From D towards DQG, one inequality at a time: the cyanomethyl radical (H₂CCN) with C1–H1 at 1.3 Å, (7e, 7o)

The model geometry is planar C2v, with these bond lengths in Å: C1–C2 1.39; C2–N 1.17; C1–H1, C1–H2 1.09. Angles: C1–C2–N 180°, H1–C1–C2 120°. From there C1–H1 is set to 1.3 Å, the pieces moving rigidly. H is the Coulomb Hamiltonian of 7 electrons in the 7 natural orbitals of a ²A″ CASSCF/def2-SVP solution, with 7 inner orbitals (7 a′) kept full. This finite model is defined by its integrals in double precision, and its lower bounds say nothing about the continuum.

Orbitals (Cs labels; main atomic weights):
1 (a′): σ(C1–H1); H1 1s 41%, C1 2p 41%
2 (a″): π(C2–N); C2 2p 49%, N 2p 44%
3 (a′): in-plane π(C2–N); N 2p 53%, C2 2p 42%
4 (a″): π on C1; C1 2p 80%, N 2p 19%
5 (a′): in-plane π*(C2–N); C2 2p 47%, N 2p 44%
6 (a″): π*(C1–C2, C2–N); C2 2p 51%, N 2p 37%
7 (a′): σ*(C1–H1); H1 1s 49%, C1 2p 27%

The determinant Φ with occupations |2221000⟩ and unpaired spins up lies at −131.1609 hartree. E is H's lowest doublet eigenvalue, in millihartree (mEh) from there, and −E will be called the correlation energy. Starting from the D lower bound, how much does each short violated inequality of type Q or G buy?

Energy bounds are rounded outwards (lower ones down, upper ones up). The gaps and percentages that follow come from the printed numbers.

⟨H⟩ is linear in the one- and two-electron density matrices (the moments), so its minimum under conditions that every state obeys is a lower bound, here certified in interval arithmetic. The minimizing moments are called the optimum. With annihilators a, occupations n = a†a and their total N, ⟨B†B⟩ ≥ 0 for any linear combination B of monomials aa (D), a†a† (Q) or a†a (G). With S_z = S = 1/2, the sum rules are ⟨X(N↑ − 4)⟩ = ⟨X(N↓ − 3)⟩ = ⟨XS₊⟩ = 0 for X = 1 or a†a.

Full CI (392 ²A″ functions) gives a state Ψ with the leading weights |2221000⟩ 0.906, |2201200⟩ 0.017, |2111110⟩ 0.015, |2121010⟩ 0.015, |0221002⟩ 0.011, |2021020⟩ 0.011 and occupations 1.963, 1.933, 1.933, 1.003, 0.068, 0.064, 0.036. Ψ proves E ≤ −113.40 and is numerically exact, so a lower bound's gap to that is its own slack. D gives E ≥ −3337.6, a gap of 2843% of the correlation energy, and DQG gives E ≥ −121.45 (7.1%, in 0.5 s). Each step below finds a few monomials that expose a violation in the last optimum, imposes the condition on all their combinations (a small block of its matrix), and minimizes again. Progress is given as a share of the way from D to DQG. Moments are uncertified, and those of the D optimum include the occupations 3.331, 2.526, 0.055, 0.537, 0.001, 0.437, 0.114.

Step 1. The optimum violates G on orbitals 1 [σ(C1–H1)] and 2 [π(C2–N)]. For B = a†₁↑a₂↓, B†B = (1−n₁↑)n₂↓ = n₂↓ − n₁↑n₂↓ has the mean 0.016 in Ψ, but −3.061 in that optimum. Then E ≥ −3332.4, up by 5.2, and 0.2% of the way.

Step 2. The optimum violates G on orbitals 1 [σ(C1–H1)] and 3 [in-plane π(C2–N)]. For B = a†₁↑a₃↓, B†B = (1−n₁↑)n₃↓ = n₃↓ − n₁↑n₃↓ has the mean 0.015 in Ψ, but −3.305 in that optimum. Then E ≥ −2847.9, up by 484.5, and 15% of the way.

Step 3. The optimum violates G on orbitals 1 [σ(C1–H1)] and 2 [π(C2–N)]. For B = a†₁↓a₂↑, B†B = (1−n₁↓)n₂↑ = n₂↑ − n₁↓n₂↑ has the mean 0.019 in Ψ, but −2.047 in that optimum. Then E ≥ −2832.1, up by 15.8, and 16% of the way.

Step 4. The optimum violates G on orbitals 1 [σ(C1–H1)] and 3 [in-plane π(C2–N)]. For B = a†₃↑a₁↓, B†B = n₁↓(1−n₃↑) = n₁↓ − n₁↓n₃↑ has the mean 0.032 in Ψ, but −2.667 in that optimum. Then E ≥ −2658.8, up by 173.3, and 21% of the way.

Step 5. The optimum violates G on orbitals 1 [σ(C1–H1)], 3 [in-plane π(C2–N)] and 4 [π on C1]. Take B₁ = a†₄↑a₁↓ and B₂ = a†₄↑a₃↓.
rounded mean of | Ψ | after step 4
B₁†B₁ = n₁↓(1−n₄↑) = n₁↓ − n₁↓n₄↑ | 0.014 | 0.089
B₂†B₂ = n₃↓(1−n₄↑) = n₃↓ − n₃↓n₄↑ | 0.014 | −0.287
B₁†B₂ = (1 − n₄↑)a†₁↓a₃↓ | 0.000 | −1.109
The last column's −0.287 for B₂ is already impossible, and the cross term makes it worse. For B = B₁ + B₂, ⟨B†B⟩ = 0.089 − 0.287 − 2×1.109 = −2.416, against 0.028 in Ψ. Then E ≥ −2642.3, up by 16.5, and 22% of the way.

Step 6. The optimum violates G on orbitals 1 [σ(C1–H1)] and 2 [π(C2–N)]. For B = a†₁↑a₂↑, B†B = (1−n₁↑)n₂↑ = n₂↑ − n₁↑n₂↑ has the mean 0.017 in Ψ, but −1.441 in that optimum. Then E ≥ −2637.1, up by 5.2, and 22% of the way.

Step 7. The optimum violates Q on orbital 1 [σ(C1–H1)]. For B = a†₁↑a†₁↓, B†B = (1−n₁↑)(1−n₁↓) = 1 − n₁↑ − n₁↓ + n₁↑n₁↓ has the mean 0.015 in Ψ, but −1.058 in that optimum. Then E ≥ −2406.0, up by 231.1, and 29% of the way.

Step 8. The optimum violates Q on orbitals 2 [π(C2–N)] and 4 [π on C1]. Take B₁ = a†₄↑a†₄↓ and B₂ = a†₂↑a†₂↓.
rounded mean of | Ψ | after step 7
B₁†B₁ = (1−n₄↑)(1−n₄↓) = 1 − n₄↑ − n₄↓ + n₄↑n₄↓ | 0.004 | 0.038
B₂†B₂ = (1−n₂↑)(1−n₂↓) = 1 − n₂↑ − n₂↓ + n₂↑n₂↓ | 0.014 | −0.275
B₁†B₂ = a₄↓a₄↑a†₂↑a†₂↓ = a†₂↑a†₂↓a₄↓a₄↑ | −0.001 | −0.888
The last column's −0.275 for B₂ is already impossible, and the cross term makes it worse. For B = B₁ + B₂, ⟨B†B⟩ = 0.038 − 0.275 − 2×0.888 = −2.013, against 0.016 in Ψ. Then E ≥ −2353.4, up by 52.6, and 31% of the way.

Step 9. The optimum violates G on orbitals 1 [σ(C1–H1)], 3 [in-plane π(C2–N)] and 7 [σ*(C1–H1)]. Take B₁ = a†₁↑a₃↓ and B₂ = a†₇↑a₃↓.
rounded mean of | Ψ | after step 8
B₁†B₁ = (1−n₁↑)n₃↓ = n₃↓ − n₁↑n₃↓ | 0.015 | 0.000
B₂†B₂ = n₃↓(1−n₇↑) = n₃↓ − n₃↓n₇↑ | 0.949 | −0.066
B₁†B₂ = −n₃↓a†₇↑a₁↑ | −0.025 | −1.097
The last column's −0.066 for B₂ is already impossible, and the cross term makes it worse. For B = B₁ + B₂, ⟨B†B⟩ = 0.000 − 0.066 − 2×1.097 = −2.260, against 0.914 in Ψ. Then E ≥ −2292.2, up by 61.2, and 33% of the way.

Step 10. The optimum violates G on orbitals 2 [π(C2–N)], 3 [in-plane π(C2–N)] and 4 [π on C1]. Take B₁ = a†₃↓a₂↑ and B₂ = a†₃↓a₄↑.
rounded mean of | Ψ | after step 9
B₁†B₁ = n₂↑(1−n₃↓) = n₂↑ − n₂↑n₃↓ | 0.026 | −0.127
B₂†B₂ = (1−n₃↓)n₄↑ = n₄↑ − n₃↓n₄↑ | 0.031 | −0.199
B₁†B₂ = (1 − n₃↓)a†₂↑a₄↑ | −0.004 | 0.812
The last column's −0.199 for B₂ is already impossible, and the cross term makes it worse. For B = B₁ − B₂, ⟨B†B⟩ = −0.127 − 0.199 − 2×0.812 = −1.950, against 0.065 in Ψ. Then E ≥ −2264.6, up by 27.6, and 33% of the way.

Some later steps, taken in the same way:
step | type | the block's lowest eigenvalue | E ≥ | of the way | gap over −E
15 | G | −0.60 | −2226.5 | 35% | 1863%
20 | G | −0.54 | −2110.6 | 38% | 1761%
30 | Q | −0.45 | −1917.9 | 44% | 1591%
40 | G | −0.32 | −1791.8 | 48% | 1480%

At step 10, withdrawing the block of step 1, 2, 3, 4, 5, 6, 7, 8, 9 or 10 would cost 19.0, under 0.1, 30.8, 114.7, 13.5, 0.9, 337.6, 138.6, 50.9 or 27.6 mEh. After step 40, the whole matrices still have an eigenvalue of −0.76 in Q and −3.2 in G.